Rabi-coupled bosons on the pyrochlore lattice at filling 1

Each site of the infinite pyrochlore lattice (corner-sharing tetrahedra) holds any number of bosons a and b, with n = n_a + n_b. A site has 6 neighbours.
H = −Σ_⟨ij⟩ K_ij + Σ u_i, with K_ij = a_i†a_j + b_i†b_j + h.c. and u = 30n_a(n_a − 1) + 30n_b(n_b − 1) + 180n_a n_b − 2(a†b + b†a).
Bound e, the lowest energy per site at mean density ⟨n⟩ = 1.

Bounds and percentage ranges are rounded outwards (lower ends down, upper ends up). Gaps and other percentages come from the printed numbers.

Anderson's bound writes H as a sum of overlapping cluster Hamiltonians h, each at least its lowest level. A chemical potential handles the density: replacing u by v = u − 2.4n shifts e by −2.4. Each h conserves N = Σ n, so small N can be diagonalized (levels at or near the minimum are rounded down, to certified floors). For the tail of large N, h is bounded by a sum of one-site floors, since ±K_ij ≤ n_i + n_j, and minimizing over the composition, with a†b + b†a ≤ n, gives u ≥ 30n² − 32n.
A bond has h = −K₁₂ + (1/6)(v₁ + v₂). On |b, b⟩, |a, b⟩, |a, a⟩, |b², 0⟩, |ab, 0⟩, |a², 0⟩ (symmetrized) it is [−0.8, −(1/3)√2, 0, −2, 0, 0; −(1/3)√2, −0.8, −(1/3)√2, 0, −2, 0; 0, −(1/3)√2, −0.8, 0, 0, −2; −2, 0, 0, 9.2, −(1/3)√2, 0; 0, −2, 0, −(1/3)√2, 29.2, −(1/3)√2; 0, 0, −2, 0, −(1/3)√2, 9.2]. For N = 0…2 the lowest levels are 0, −1.7334, −1.7328. For whole n the floor is 5n² − (101/15)n ≥ 8n − 146/15 on each end, so h ≥ 8N − 292/15, which is at least 4.5333 from N = 3 on. So e ≥ 2.4 + 3 × (−1.7334) ≥ −2.801.

For the star of bonds around a site, let h be 0.88u − 29.1n at the centre, plus the mean of 0.12u − 2.07n − 3K over its 6 neighbours. For N = 0…10 the lowest levels are 0, −30.909, −31.415, −31.883, −32.313, −32.703, −33.049, −33.3488, −32.592, −31.798, −30.971, and none is below −30.092 from there to N = 15. For whole n the floor is 26.4n² − 60.26n ≥ 1.5n − 35.36 on the centre and 0.6n² − 1.485n ≥ 1.5n − 3.57 on each of 6 tips, so h ≥ 1.5N − 56.78, which is at least −32.78 from N = 16 on. The stars add up to H with u replaced by u − 31.17n, so e ≥ 31.17 − 33.3488 ≥ −2.179.

Trial states bound e from above. The best Gutzwiller product of one-site states that was found has n = 1. On-site energy −2 and hopping 0 give e ≤ −2.000. Products of clusters of 2 sites, holding 1/6 of the bonds, give −2.021. Those of 3 sites, holding 1/3 of the bonds, give −2.045. A pair gas starts from n = 1 everywhere, each site in its lowest state, with energy −2. Exciting a bond to the normalized first-order correction to its two sites costs Δ = 75.32, with matrix element τ = 1.811. Let ψ be the square root of a distribution that excites disjoint bonds with weight y² each, y = 0.024. As ψ ≥ 0 and no off-diagonal element of H is positive, other hops can be dropped, and a bond that is excited with probability w adds at most w(Δ − 2τ/y). The monomer–dimer recursion gives w ≥ 0.0005723. With 3 bonds per site that adds at most −0.129, so e ≤ −2.129.

In the table, a cluster's bonds first have equal weights within a class, each with its share of its ends. Then each u, n and bond gets its own weight. The chemical potential is optimized for every entry. Sectors up to the listed N are certified one by one, on symmetric states, which hold the lowest level by Perron–Frobenius. A 4-clique is four mutually bonded sites. Gaps from the reweighted bounds to −2.129 are relative to T = 0.259, the size of the retained hopping energy in the pair gas.
clusters | sites | N ≤ | states in the largest sector | e ≥ (equal) | e ≥ (reweighted) | gap | seconds
bonds | 2 | 18 | 670 | −2.799 | −2.799 | 259% | 0.2
pairs of adjacent bonds | 3 | 6 | 246 | −2.537 | −2.479 | 135% | 0.2
triangles | 3 | 6 | 93 | −2.438 | −2.438 | 119% | 0.04
4-cliques | 4 | 8 | 404 | −2.304 | −2.304 | 68% | 0.1
stars | 7 | 15 | 150658 | −2.244 | −2.179 | 19% | 710

Once averaged over the lattice's symmetries, a state has the same ⟨n⟩, ⟨u⟩ and ⟨K⟩ throughout each class, and reweighting exploits that. The optimum of the equally weighted stars has these uncertified averages:
part | averages | its best share of the class's u or K
α: 1 site of degree 6 | ⟨n⟩ = 1.00, ⟨u⟩ = −1.60 | 0.88
β: 6 sites of degree 1 | ⟨n⟩ = 1.00, ⟨u⟩ = −1.89 | 0.12
6 bonds α–β | ⟨K⟩ = 0.17 | 1.00
After reweighting, ⟨u⟩ = −1.79 on sites and ⟨K⟩ = 0.13 on bonds. Leaving the weights of n or of u unoptimized gives −2.210 or −2.244. With all weights free, also making equivalent sites agree on every P(n) up to n = 4 gives −2.175. At the reweighted optimum (−2.179) the 7-site cluster has N = 7. Thus −2.175 ≤ e ≤ −2.129, and the Gutzwiller bound is too high by 49% to 68% of T.

With the hopping scaled by s, using reweighted 4-cliques (the Gutzwiller bound stays at −2):
s | e ≥
1/4 | −2.017
1/2 | −2.071
3/4 | −2.165
5/4 | −2.494
3/2 | −2.743
2 | −3.453
As e is concave in s, the true hopping energy at s = 1 is at least (−2.743 + 2.129)/0.5 = −1.228 and at most (−2.129 + 2.017)/0.75 < −0.149.